Barta's bound for the Heisenberg model on a 16-site fragment of the honeycomb lattice

For 16 spins 1/2, H = Σ Sᵢ·Sⱼ over 18 bonds: 1–2, 2–3, 2–5, 3–6, 4–5, 4–7, 5–8, 6–9, 7–10, 8–9, 8–11, 9–12, 10–11, 10–14, 11–15, 12–13, 12–16, 15–16. Bound the lowest energy E with total Sᶻ = 1, and the step from E to the lowest energy with Sᶻ = 2.

Bounds are rounded outwards (lower ones down, upper ones up) unless marked “about”. Errors and the step's range come from the printed bounds.

Rotating the sublattice {2,4,6,8,10,12,15} by π about z (Marshall) makes every exchange element −1/2, so E ≥ min Hψ/ψ for any ψ > 0 on the 11,440 configurations with 7 spins down. By Lieb–Mattis the ground state has spin (9 − 7)/2 = 1, so E is its energy. If a counts antiparallel bonds, ψ = 1 has Hψ/ψ = 4.5 − a. As a is at most 18 and averages 18×2×7×9/(16×15) = 189/20, −13.5 ≤ E ≤ −4.950.

Take ψ = tᵃ with t = 1.34. Exchanging an antiparallel bond's spins adds −½t^(the change in a) to the diagonal energy. The worst configuration at each a:
a | configurations | down spins of the worst | Hψ/ψ
18 | 1 | {2,4,6,8,10,12,15} | −4.5 − ½(6t⁻² + 6t⁻³ + 6t⁻⁴) ≥ −8.349
16 | 12 | {2,3,4,8,10,12,15} | −3.5 − ½(t² + 1 + 7t⁻² + 4t⁻³ + 3t⁻⁴) ≥ −8.144
15 | 45 | {2,4,6,8,10,11,12} | −3 − ½(t³ + 1 + 2t⁻¹ + 6t⁻² + 3t⁻³ + 2t⁻⁴) ≥ −8.054
14 | 201 | {2,4,5,6,10,12,15} | −2.5 − ½(t⁴ + 2 + 3t⁻¹ + 6t⁻² + 2t⁻³) ≥ −8.318
13 | 468 | {2,3,4,9,10,11,12} | −2 − ½(2t + 7 + 3t⁻¹ + t⁻²) ≥ −8.238
12 | 1042 | {1,4,6,9,10,12,15} | −1.5 − ½(t⁴ + 2t² + t + 1 + 2t⁻¹ + 4t⁻² + t⁻³) ≥ −8.146
11 | 1758 | {2,3,7,9,10,11,12} | −1 − ½(3t² + 2t + 5 + t⁻¹) ≥ −7.907
10 | 2079 | {1,4,6,10,11,13,15} | −0.5 − ½(t⁴ + 3t² + 2t + 2 + t⁻¹ + t⁻²) ≥ −7.798
9 | 2107 | {1,4,6,7,9,12,15} | −½(t⁴ + 2t³ + 2t² + t + 1 + t⁻¹ + t⁻²) ≥ −7.636
8 | 1782 | {1,7…12} | 0.5 − ½(t⁴ + 2t³ + 3t² + t + 1) ≥ −7.382
7 | 1113 | {1,6…11} | 1 − ½(2t⁴ + t³ + 4t²) ≥ −7.019
6 | 577 | {4,5,6,8,9,11,15} | 1.5 − ½(3t⁴ + 3t²) ≥ −6.030
5 | 210 | {4,5,7,8,9,12,13} | 2 − ½(2t⁴ + 3t³) ≥ −4.834
4 | 36 | {1,2,3,6,7,10,14} | 2.5 − ½(2t⁴ + t³ + t²) ≥ −2.826
3 | 9 | {1,2,3,5,6,8,9} | 3 − ½(2t⁴ + t³) ≥ −1.428
So E ≥ −8.349. Raising t worsens the row a = 14, and lowering it a = 18. Numerically, those values of a hold 23% and 12% of the true state's weight.

For comparison, H is the sum of the stars of 2 and 3 bonds around {2,4,6,8,10,12,15}, with the minima −(2 + 2)/4 and −(3 + 2)/4, so E ≥ −3×1 − 4×1.25 = −8.

The eigenvector certifies −7.27974 ≤ E ≤ −7.27973. Barta's and Rayleigh's bounds, each optimized, with parameters counted after symmetry and errors relative to that upper end:
  tᵃ (1 parameter): −8.320 (14%) and −6.824 (6.3%)
  a factor per bond and site (11 parameters): −7.790 (7.0%) and −7.032 (3.4%)
  + pairs at distance 2 (20 parameters, 0.2 s): −7.702 (5.8%) and −7.151 (1.8%)
  + all pairs (39 parameters, 0.5 s): −7.572 (4.0%) and −7.216 (0.88%)
Rayleigh's best t is about 1.574, and at its unrounded value Barta's bound is about −12.0.

With 6 spins down, such functions give [−6.895, −6.559]. So by them alone the step lies between −6.895 + 7.216 = 0.321 and −6.559 + 7.572 = 1.013. That sector's eigenvector certifies [−6.58722, −6.58721], and the two eigenvectors narrow the difference to [0.69251, 0.69253].